Is there a bond in the 7gσ state of NH⁷⁺?

An electron in ℝ³ has H = −½Δ − 7/r_A − 1/r_B in atomic units, with A and B fixed R apart. In ξ = (r_A+r_B)/R and η = (r_B−r_A)/R, the level that becomes 7g in the united atom, 7gσ, has axial angular momentum m = 0, 2 nodes in ξ and 4 nodes in η. With its energy E(R), does W = E + 7/R have a well, or dip under its limit at infinite R?

Bounds are rounded outwards (lower ones down, upper ones up), with distances after "good to" rounded up. The percentage and the limit on t come from the printed numbers, and are rounded down.

3sσ, 4pσ, 5dσ, 6fσ and 7gσ never cross, so at large R they end at −49/18 (n = 3 on A), −49/32 (n = 4 on A), −49/50 (n = 5 on A), −49/72 (n = 6 on A) and −1/2 (n = 7 on A), 7gσ with parabolic numbers n₁ = 2, n₂ = 4. There W ≈ −1/2 + 6/R − 3/R² + 12/R³ (uncertified), which repels at long range through the charges 1 and 6 of the fragments.

With E = −2p²/R², 2r_Ar_B(H−E) is the sum of X = −∂(ξ²−1)∂ + p²(ξ²−1) − 8Rξ on ξ > 1 and Y = −∂(1−η²)∂ + p²(1−η²) − 6Rη on |η| < 1. X's third eigenvalue α and Y's fifth β grow with p and cancel at the level, so 7gσ lies above a trial energy exactly when α + β > 0 there. On Laguerre and Legendre series, X and Y are diagonal plus a sum of squares. Dropping the squares beyond a cut gives exact floors under α and β, and zeroing the coefficients beyond it gives ceilings. At R = 14, cuts at N Laguerre and L Legendre terms give:
N | L | W ≥ | W ≤ | above −1/2?
4 | 6 | −1.072 | 0.120 | undecided
4 | 8 | −0.539 | 0.050 | undecided
4 | 10 | −0.283 | −0.019 | yes
4 | 12 | −0.118 | −0.062 | yes
5 | 14 | −0.087 | −0.079 | yes
5 | 16 | −0.081 | −0.080 | yes

By the virial theorem the product RE falls as R grows, with slope −⟨−½Δ⟩. So a floor under E at R keeps W ≥ −1/2 inwards as far as (RE + 7)/(−1/2). From R = 80:
E(80) ≥ −0.513, so RW ≥ 80×(−0.513) + 7 = −34.04, good to 69.
E(69) ≥ −0.516, so RW ≥ 69×(−0.516) + 7 = −28.604, good to 58.
E(58) ≥ −0.519, so RW ≥ 58×(−0.519) + 7 = −23.102, good to 47.
E(47) ≥ −0.523, so RW ≥ 47×(−0.523) + 7 = −17.581, good to 36.
E(36) ≥ −0.53, so RW ≥ 36×(−0.53) + 7 = −12.08, good to 25.
E(25) ≥ −0.544, so RW ≥ 25×(−0.544) + 7 = −6.6, good to 14.
E(14) ≥ −0.581, so RW ≥ 14×(−0.581) + 7 = −1.134, good to 3.
E(3) ≥ −0.709, so RW ≥ 3×(−0.709) + 7 = 4.873, which isn't negative.
These 8 steps (90 ms) prove W ≥ −1/2 for all R ≤ 80. They exclude neither a well above −1/2 nor one beyond 80. The 6/R alone would allow steps of 6/(1/2) ≈ 12; the first is 11, and the shortest but the last 11.

At R = 14, E ≤ −0.5804 lies at least 0.0804 under −1/2, which is at least 16% of the repulsion 7/14. Multiplying both charges by t and dividing R by t multiplies E by t² and the repulsion by t³, so 7gσ would dip under its limit for t < 0.16.